Bounds on the lowest ²Σ⁺ and ⁴Σ⁺ levels of LiHeH₂⁴⁺ (line, R = 0.8 bohr)

Three electrons move in the continuum around fixed nuclei: He, Li, H(1) and H(2) lie on a line in that order, with spacing R, where R = 0.8. In atomic units Ĥ = h₁ + h₂ + h₃ + 1/r₁₂ + 1/r₁₃ + 1/r₂₃, with h = −∇²/2 − 2/r_He − 3/r_Li − 1/r_H(1) − 1/r_H(2). Energies omit the nuclear repulsion, 1/0.8 + 3/0.8 + 6/0.8 + 2/1.6 + 3/1.6 + 2/2.4 ≈ 16.458. The point group is C∞v, of whose rotations about the z axis only multiples of 45° are used to sort the states. In each of the sectors ²Σ⁺ (totally symmetric) and ⁴Σ⁺, the levels are E₀ ≤ E₁ ≤ …, with each multiplet counted once. Enclose E₀.

Bounds are rounded outwards (lower ones and ρ down, upper ones up). Percentage gaps come from the printed numbers.

The simplest bound unites the centres. With the hydrogen-like g_A = −∇²/2 − 7/r_A, h = (2/7)g_He + (3/7)g_Li + (1/7)g_H(1) + (1/7)g_H(2), so dropping the repulsion and filling each g's shells gives at least −55.125 for doublets (1s² 2s) and −36.75 for quartets (1s 2s 2p). The states of h below −1.19 are counted by the eigenvalues above 1 of its Birman–Schwinger kernel. Expanding that in 2024 Sturmians, with a bound on the rest, shows that eigenvalue number 31 is at most 0.96, so there are only 30: 10×σ + 6×π + 3×δ + φ. Gaussian orbitals |i⟩ approximate those, and 5×σ + 3×π + δ more allow for correlation. Bounds on their residuals prove h ≥ Σ eᵢ|i⟩⟨i| − 1.19(1 − P), where P projects on all 43. These are the main ones used below, with their radius about the centre of charge, their mean inverse distance from each kind of centre (which shows where they sit) and their e:

orbital | √⟨r²⟩ | ⟨1/r_He⟩ | ⟨1/r_Li⟩ | ⟨1/r_H(1)⟩ | ⟨1/r_H(2)⟩ | e
1σ | 0.587 | 1.43 | 3.00 | 1.19 | 0.61 | −8.922
2σ | 1.04 | 1.84 | 1.28 | 1.21 | 0.69 | −5.578
3σ | 1.35 | 0.93 | 1.24 | 1.23 | 1.13 | −4.259
1π | 1.19 | 0.89 | 1.10 | 0.84 | 0.56 | −3.992
4σ | 1.7 | 0.77 | 0.78 | 0.71 | 0.73 | −2.990
5σ | 2.1 | 0.63 | 0.68 | 0.83 | 0.65 | −2.513
1δ | 2.0 | 0.56 | 0.62 | 0.56 | 0.45 | −2.254
6σ | 2.5 | 0.64 | 0.67 | 0.54 | 0.51 | −2.128
1φ | 3.0 | 0.37 | 0.39 | 0.38 | 0.34 | −1.405

Without repulsion a configuration has its bare energy, the sum of its e. Bazley's projection restores part of the repulsion: by Cauchy–Schwarz, 1/r₁₂ is at least the operator that is (Q r₁₂ Q)⁻¹ on a set Q of orbital pairs and 0 elsewhere. One use of it is to split Ĥ into pairs, as half the sum of hᵢ + hⱼ + 2/rᵢⱼ. Each term is then above −12.664 (³Σ⁺) as a triplet and −14.674 (¹Σ⁺) as a singlet. That gives (3/4)(−12.664 − 14.674) ≥ −20.504 for doublets, which have on average 3/2 pairs of each kind, and (3/2)(−12.664) ≥ −18.996 for quartets, whose three pairs are all triplets. With the three projected repulsions kept together, a state with an electron outside P is only known to lie above the other two electrons' bound plus that electron's −1.19. That is a ceiling on the bounds, at −16.182 − 1.19 = −17.372 for doublets and −13.554 − 1.19 = −14.744 for quartets. With all pairs in Q, the sectors with the lowest bounds are:

sector | lowest configuration | bare | configurations | E₀ ≥
²Σ⁺ | (1σ)² 2σ | −8.922 − 8.922 − 5.578 = −23.422 | 2990 | −19.798
²Π | (1σ)² 1π | −8.922 − 8.922 − 3.992 = −21.836 | 4382 | −18.450
²Δ | (1σ)² 1δ | −8.922 − 8.922 − 2.254 = −20.098 | 3284 | −17.391
²Φ | (1σ)² 1φ | −8.922 − 8.922 − 1.405 = −19.249 | 2238 | ceiling
⁴Σ⁺ | 1σ 2σ 3σ | −8.922 − 5.578 − 4.259 = −18.759 | 1265 | −16.451
⁴Π | 1σ 2σ 1π | −8.922 − 5.578 − 3.992 = −18.492 | 2070 | −15.967
⁴Δ | 1σ 2σ 1δ | −8.922 − 5.578 − 2.254 = −16.754 | 1523 | −14.795
⁴Σ⁻ | 1σ (1π)² | −8.922 − 3.992 − 3.992 = −16.906 | 1020 | ceiling
⁴Φ | 1σ 2σ 1φ | −8.922 − 5.578 − 1.405 = −15.905 | 1030 | ceiling

The next bare energies in ²Σ⁺ are (1σ)² 3σ at −22.103, (1σ)² 4σ at −20.834 and (1σ)² 5σ at −20.357. The next bare energies in ⁴Σ⁺ are 1σ 2σ 4σ at −17.490, 1σ 2σ 5σ at −17.013 and 1σ 2σ 6σ at −16.628. With Q limited to pairs of the lowest orbitals (47 s in all), the ceiling and the first two levels' bounds are:

orbitals | ²Σ⁺ ceiling | E₀ ≥ | E₁ ≥ | ⁴Σ⁺ ceiling | E₀ ≥ | E₁ ≥
2 | −17.599 | −20.669 | −20.173 | −14.841 | −17.911 | −16.642
3 | −17.544 | −20.098 | −19.345 | −14.815 | −16.630 | −16.616
5 | −17.534 | −20.088 | −19.335 | −14.815 | −16.630 | −16.616
8 | −17.523 | −20.064 | −19.112 | −14.810 | −16.620 | −16.134
12 | −17.505 | −20.016 | −19.059 | −14.791 | −16.563 | −15.444
18 | −17.499 | −20.004 | −19.048 | −14.788 | −16.555 | −15.421
30 | −17.490 | −19.986 | −19.030 | −14.783 | −16.542 | −15.413
36 | −17.478 | −19.954 | −19.009 | −14.778 | −16.525 | −15.387
43 | −17.372 | −19.798 | −18.840 | −14.744 | −16.451 | −15.340

For a normalized ψ of K symmetrized correlated Gaussians, λ = ⟨Ĥ⟩ is an upper bound and r = (Ĥ − λ)ψ is the residual. If λ < ρ ≤ E₁, then (Ĥ − E₀)(Ĥ − ρ) ≥ 0, which gives Temple's E₀ ≥ λ − ‖r‖²/(ρ − λ). Even with half its kinetic energy, h is certified to stay above −14.2. So with T the electrons' kinetic energy and any s > 0, Ĥ + c ≥ (T + s)/2 for c = 42.6 + s/2. Dividing the product by Ĥ + c discounts the residual's short wavelengths, and gives the weighted bound E₀ ≥ λ − μ(ρ + c)/(ρ − λ) for a certified μ ≥ 2⟨r|(T + s)⁻¹|r⟩. Both norms are rounded up far enough to cover the rounding of λ.

²Σ⁺ has ρ = −18.84, s = 10 and c = 47.6:

K | λ | ‖r‖² | μ | Temple's bound | weighted bound | seconds
4 | −19.045 | 40.7 | 0.694 | −217.6 | −116.409 | 0.1
8 | −19.399 | 35.8 | 0.370 | −83.5 | −38.436 | 0.3
16 | −19.543 | 25.2 | 0.182 | −55.4 | −26.989 | 0.7
32 | −19.612 | 16.0 | 0.0730 | −40.4 | −22.332 | 1.7
64 | −19.642 | 9.70 | 0.0224 | −31.8 | −20.446 | 6.8
128 | −19.650 | 5.84 | 0.00623 | −26.86 | −19.872 | 30
256 | −19.6525 | 2.99 | 0.00142 | −23.34 | −19.7028 | 120

In the last row ρ − λ = 0.8125, so the weighted bound subtracts 0.00142·28.76/0.8125 ≤ 0.0503.

⁴Σ⁺ has ρ = −15.34, s = 10 and c = 47.6:

K | λ | ‖r‖² | μ | Temple's bound | weighted bound | seconds
4 | −16.030 | 35.4 | 0.490 | −67.4 | −38.940 | 0.1
8 | −16.228 | 26.3 | 0.255 | −45.9 | −25.492 | 0.3
16 | −16.342 | 19.3 | 0.124 | −35.7 | −20.335 | 0.7
32 | −16.395 | 13.2 | 0.0488 | −29.0 | −17.888 | 2.0
64 | −16.414 | 7.94 | 0.0149 | −23.81 | −16.862 | 9.4
128 | −16.420 | 3.89 | 0.00414 | −20.03 | −16.544 | 26
256 | −16.4219 | 2.13 | 0.000847 | −18.40 | −16.4472 | 120

In the last row ρ − λ = 1.0819, so the weighted bound subtracts 0.000847·32.26/1.0819 ≤ 0.0253.

Here are the lower bounds together. In brackets is each one's gap to the best upper bound, relative to the ionization energy (the ion's ground energy, from a separate trial function, less this level's upper bound: −16.071 + 19.652 = 3.581 for ²Σ⁺) and the mean electron repulsion (2.223 for ⁴Σ⁺).

method | ²Σ⁺ | ⁴Σ⁺
united centres | −55.125 (991%) | −36.75 (914%)
bare | −23.422 (105%) | −18.759 (105%)
pairs | −20.504 (24%) | −18.996 (116%)
Bazley, 43 orbitals | −19.798 (4.1%) | −16.451 (1.3%)
Temple | −23.34 (103%) | −18.40 (89%)
weighted | −19.7028 (1.4%) | −16.4472 (1.1%)
E₀ ∈ | [−19.7028, −19.6525] | [−16.4472, −16.4219]

⁴Σ⁺ − ²Σ⁺ is in [3.2053, 3.2809], and the first row whose bound on ⁴Σ⁺ proves that order is "bare". Adding at least 16.458 for the centres puts ²Σ⁺ above −3.245, at least 5.977 above separated ground-state Li⁺ + He⁺ + H⁺ + H⁺ (at most −(3 − 5/16)² − 2 ≤ −9.222, by a screened 1s² trial function). Adding at least 16.458 for the centres puts ⁴Σ⁺ above 0.010, at least 7.010 above separated ground-state Li²⁺ + He⁺ + H + H⁺ (−9/2 − 2 − 1/2 = −7). The lowest doublet is ²Σ⁺, as the same methods give ²Π ≥ −18.450, ²Δ ≥ −17.391 and at least −17.372 in every other sector. The lowest quartet is ⁴Σ⁺, as the same methods give ⁴Π ≥ −15.967, ⁴Δ ≥ −14.795 and at least −14.744 in every other sector. The last trial functions have these means, which are not bounds (Σ runs over the electrons or their pairs, and equivalent centres are averaged):

state | kinetic energy | r₁₂ | Σ1/rᵢⱼ | Σ1/r_He | Σ1/r_Li | Σ1/r_H(1) | Σ1/r_H(2)
²Σ⁺ | 10.631 | 1.16 | 3.443 | 4.320 | 6.458 | 3.623 | 2.091
⁴Σ⁺ | 10.881 | 1.66 | 2.223 | 3.998 | 5.205 | 3.426 | 2.487